Classical Heisenberg spins on the three-layer fcc(100) film, with J₁, J₁′, J₁″ and J₂′

The infinite three-layer fcc(100) film consists of the integer points (x, y, z) with x + y + z even and z = 0, 2 (type A) or 1 (type B), with metric R² = x² + y² + z². Each site has a classical unit vector S in three dimensions, and H = Σ J Sᵢ·Sⱼ, counting each pair once, with couplings labelled by symmetry class.

class | R² | example | pairs per site
1 | 2 | (0,0,0) to (1,0,1), A–B | 8/3
1′ | 2 | (0,0,0) to (1,1,0), A–A | 4/3
1″ | 2 | (1,0,1) to (0,1,1), B–B | 2/3
2′ | 4 | (−1,0,1) to (1,0,1), B–B | 2/3

Bound the ground-state energy per site, E₀, for (J₁, J₁′, J₁″, J₂′) = (20, −16, 19, −7), (3, 2, 1, 2), (10, 6, 10, 3) and (8, 5, 6, 9).

Decimal bounds are rounded outwards (lower ones down, upper ones up). Gaps come from the printed bounds.

The Luttinger–Tisza method relaxes |S| = 1 on every site to ⟨|S|²⟩ = 1 on average. The energy is then a quadratic form in Fourier modes, so E₀ ≥ min λ(k), where λ is the lowest eigenvalue of Λ = ½ Σ J e^(ik·r), summed over the separations r from one sublattice to another. Here k·r = ux + vy, and the sublattices are those of (0,0,0), (0,0,2) and (1,0,1). The nonzero upper entries are
Λ₁₁ = Λ₂₂ = 2J₁′ cos u cos v
Λ₁₃ = Λ₂₃ = J₁(cos u + cos v)
Λ₃₃ = 2J₁″ cos u cos v + J₂′(cos 2u + cos 2v)

Symmetric points of the zone, with some exact eigenvalues, are:
k₁ = (0°, 0°): 2J₁′, and two more
k₂ = (180°, 0°): −2J₁′ (×2), 2J₂′ − 2J₁″
k₃ = (90°, 90°): −2J₂′, 0 (×2)

For (20, −16, 19, −7), in terms of each class's mean C = ⟨Sᵢ·Sⱼ⟩, the energy per site is E = (160/3)C₁ − (64/3)C₁′ + (38/3)C₁″ − (14/3)C₂′ ≥ −92. A squared sum of the spins a, b, c, … of a cluster is never negative, and averaging it over the cluster's symmetry images constrains these means. Brackets give the classes of its pairs. Elaborate squares can do better than simple ones, but are listed only where they match the best bound from λ.
On the equilateral triangle a (0,0,0), b (1,0,1), c (0,1,1) [ab, ac in class 1; bc in 1″], ⟨|2a + b + c|²⟩ = 6 + 8C₁ + 2C₁″, so L₁ = 3 + 4C₁ + C₁″ ≥ 0. So E + 200/3 = (38/3)L₁ + (8/3)(1 + C₁) + (64/3)(1 − C₁′) + (14/3)(1 − C₂′) ≥ 0.
In floating point, λ = −67.1189, −52, 0 at the symmetric points. The least found is −67.1189, at k₁. That is weaker than the bound so far. The eigenvector at (0°, 0°) would need |S|² = (1.0827, 1.0827, 0.8346) on the sublattices.
Lyons and Kaplan fix ⟨|S|²⟩ on each type of site, so a shift of Λ’s diagonal that sums to zero costs unit spins nothing. Adding 16/3 on A and −32/3 on B lifts the least λ to −200/3, at k₁.
Collinear spins at azimuth k·r + φ on the site at r (one φ for each sublattice), with k = (0°, 0°), φ = (0°, 0°, 180°), all at polar angle 90° (as whenever none is given), have C = (−1, 1, 1, 1) and E = −200/3. So E₀ = −200/3. Relative to the size of the upper bound, the gaps were 38% (bonds) and 0 (squares).

For (3, 2, 1, 2), E = 8C₁ + (8/3)C₁′ + (2/3)C₁″ + (4/3)C₂′ ≥ −38/3.
On the square a (0,−1,1), b (−1,0,1), c (1,0,1), d (0,1,1) [ab, ac, bd, cd in 1″; ad, bc in 2′], ⟨|a − b − c + d|²⟩ = 4 − 8C₁″ + 4C₂′, so L₂ = 1 − 2C₁″ + C₂′ ≥ 0.
On the regular tetrahedron a (0,0,0), b (1,1,0), c (1,0,1), d (0,1,1) [ac, ad, bc, bd in 1; ab in 1′; cd in 1″], ⟨|a + b + c + d|²⟩ = 4 + 8C₁ + 2C₁′ + 2C₁″, so L₃ = 2 + 4C₁ + C₁′ + C₁″ ≥ 0. So E + 6 = (2/3)L₂ + 2L₃ + (2/3)(1 + C₁′) + (2/3)(1 + C₂′) ≥ 0.
Here λ = −3.5440, −4, −4 at the symmetric points. The least found is −4.6774, at k = (58°, 58°). A grid of N steps along each reciprocal period misses at most B(2π/N)²/8, where B sums bounds on Λ's second derivatives in those phases. With B = 16, the grids N = 8, 64, 8192 (refined only where needed, in interval arithmetic) have the least λ = −4.5776, −4.6761, −4.6774, and so prove E₀ ≥ −5.9, −4.696, −4.6775. The eigenvector there would need |S|² = (0.5635, 0.5635, 1.8730) on the sublattices.
Adding −7/18 on A and 7/9 on B lifts the least λ to −4.3892, at k = (54.2°, 54.2°). With B = 16, the grid N = 8192 has the least λ = −4.38917, and so proves E₀ ≥ −4.3892. The eigenvector there would need |S|² = (0.69, 0.69, 1.62) on the sublattices.
Coplanar spins with k = (75.5°, 0°), φ = (0°, 0°, 180°) have C = (−0.6252, 0.2504, 0.2504, 0.0627) and E ≤ −4.0833. Noncoplanar spins, optimized in the 18-site cell with periods (2,2,0), (−2,4,0) (directions not listed), have C = (−0.29998, −0.55006, 0.25000, −0.50000) and E ≤ −4.3666. So −4.3892 ≤ E₀ ≤ −4.3666. The gaps were 190% (bonds), 37% (squares), 7.1% (Luttinger–Tisza) and 0.52% (Lyons–Kaplan).

For (10, 6, 10, 3), E = (80/3)C₁ + 8C₁′ + (20/3)C₁″ + 2C₂′ ≥ −130/3.
On (0,0,0), (1,1,0), (1,0,1) [ac, bc in 1; ab in 1′], L₄ = ⟨|a + b + c|²⟩ = 3 + 4C₁ + 2C₁′ ≥ 0.
On a (0,0,0), b (0,−1,1), c (−1,0,1), d (1,0,1), e (0,1,1) [ab, ac, ad, ae in 1; bc, bd, ce, de in 1″; be, cd in 2′], L₅ = ⟨|a + b + c + d + e|²⟩ = 5 + 8C₁ + 8C₁″ + 4C₂′ ≥ 0. So E + 146/9 = (2/9)L₂ + (32/9)L₃ + (20/9)L₄ + (4/9)L₅ ≥ 0.
Here λ = −10.1376, −14, −6 at the symmetric points. The least found is −14.4830, at k = (111.2°, 0°). With B = 52, the grids N = 8, 64, 8192 have the least λ = −14.1637, −14.4817, −14.4830, and so prove E₀ ≥ −18.2, −14.545, −14.4831. The eigenvector there would need |S|² = (0.663, 0.663, 1.674) on the sublattices.
Adding −171/100 on A and 171/50 on B lifts the least λ to −13.7100, at k₂. With B = 52, the grid N = 8192 has the least λ = −13.7100, and so proves E₀ ≥ −13.7101.
Coplanar spins with k = (180°, 70.5°), φ = (0°, 0°, 0°) have C = (−0.333097, −0.333807, −0.333807, 0.111427) and E ≤ −13.5555. Noncoplanar spins, optimized in the 30-site cell with periods (2,0,0), (0,10,0) (directions not listed), have C = (−0.2879, −0.5202, −0.3090, 0.0955) and E ≤ −13.7079. So −13.7101 ≤ E₀ ≤ −13.7079. The gaps were 216% (bonds), 18% (squares), 5.7% (Luttinger–Tisza) and 0.016% (Lyons–Kaplan).

For (8, 5, 6, 9), E = (64/3)C₁ + (20/3)C₁′ + 4C₁″ + 6C₂′ ≥ −38. Better, E + 17 = 2L₂ + (10/3)L₄ + L₅ ≥ 0.
Here λ = −4.7386, −10, −18 at the symmetric points. The least found is −18, at k₃. That is weaker than the bound so far. The eigenvector at (90°, 90°) would need |S|² = (0, 0, 3) on the sublattices.
Adding −59/22 on A and 59/11 on B lifts the least λ to −12.6872, at k = (79.6°, 79.6°). With B = 64, the grid N = 8192 has the least λ = −12.68715, and so proves E₀ ≥ −12.6872. The eigenvector there would need |S|² in about the ratio 0.08 : 0.08 : 1 on the sublattices.
Coplanar spins with k = (61.9°, 61.9°), φ = (0°, 0°, 180°) have C = (−0.47101, 0.22185, 0.22185, −0.55630) and E ≤ −11.0196. Coplanar spins with periods (2,2,0), (2,−2,0), pointing along [0,1,0] at (0,0,0), (2,0,0), (1,0,1), (0,1,1); [0,−1,0] at (1,1,0), (3,1,0), (3,0,1), (2,1,1); [−1,0,0] at (0,0,2), (2,0,2); [1,0,0] at (1,1,2), (3,1,2), have C = (0, −1, 0, −1) and E = −38/3. So −12.6872 ≤ E₀ ≤ −38/3. The gaps were 200% (bonds), 34% (squares) and 0.16% (Lyons–Kaplan).